Temple and Schur bounds for Cr₂Fe as a triangle

Sites 1, 3 are Cr³⁺ (s = 3/2); site 2 is Fe³⁺ (s = 5/2). H = Σ J Sᵢ·Sⱼ over 3 bonds (model values, cm⁻¹):
J = 22 on 1–2
J = 20 on 2–3
J = 8 on 1–3
Bound E(S), the lowest energy of total spin S, and find the ground state's spin.

Bounds are rounded outwards (lower ones down, upper ones up), and the terms of Schur's sum are rounded up. Errors and differences come from the printed numbers.

With S(…) summing spins, H is H₀ = 8 S₁·S₃ + 20 S(1,3)·S₂ plus V = 2 S₁·S₂. If S(1,3) has spin a, H₀ has Kambe's levels ε = −6 a(a+1) + 10 S(S+1) − 117.5. Also 2 S₁·S₂ ≥ −2×(3/2)×(5/2 + 1) = −10.5.

By Weyl, a sector's nth level is at least its nth ε − 10.5; ρ is this bound for n = 2. Its first Kambe state has ⟨H⟩ = η ≥ E, where each bond of V adds J × projection factors × the dot product of the groups it joins. V's squared elements w to other states follow from 6j symbols, and only nonzero ones are listed. Temple gives E ≥ η − Σw/(ρ − η) if η < ρ. The Schur complement gives E ≥ L if L < ρ and Σ w/(ε − 10.5 − L) ≤ η − L.

S = 3/2, 3 multiplets: a = 3 at ε = −152, 2 at −116, 1 at −92.
  η = −152 + 2×(1/2)×(−17/2) = −160.5, and ρ = −126.5.
  To a = 2 at −116: w = 2²×8/5 = 6.4
  Temple: E ≥ −160.5 − 6.4/34 ≥ −160.689.
  Schur: L = −160.688 works, as 6.4/34.188 ≤ 0.1873 ≤ 0.188.

S = 1/2, 2 multiplets: a = 3 at ε = −182, 2 at −146.
  η = −182 + 2×(1/2)×(−10) = −192, and ρ = −156.5.
  To a = 2 at −146: w = 2²×7/16 = 1.75
  Temple: E ≥ −192 − 1.75/35.5 ≥ −192.050.
  Schur: L = −192.05 works, as 1.75/35.55 ≤ 0.0493 ≤ 0.05.

Diagonalization certifies −160.664226 ≤ E(3/2) ≤ −160.664225. Errors from that upper end, relative to η − E ≈ −160.5 + 160.664225 = 0.164225, with Schur and Ritz keeping the lowest Kambe states exactly:
  Weyl: ≥ −162.5 (1118%)
  Temple: ≥ −160.689 (15%)
  1 state: ≥ −160.688 (14%), ≤ −160.5 (100%)
  2 states: ≥ −160.664323 (0.060%), ≤ −160.66341 (0.50%)
Second-order perturbation theory, −160.5 − 6.4/36 ≈ −160.678, is too low by 8.4% of η − E.

For other spins Weyl gives E(5/2) ≥ −112.5 from a = 3, E(7/2) ≥ −42.5 from a = 3, E(9/2) ≥ 47.5 from a = 3, and no less for the rest. So S = 1/2 is lowest, by between −160.664226 + 192 = 31.335774 and −160.664225 + 192.05 = 31.385775 cm⁻¹.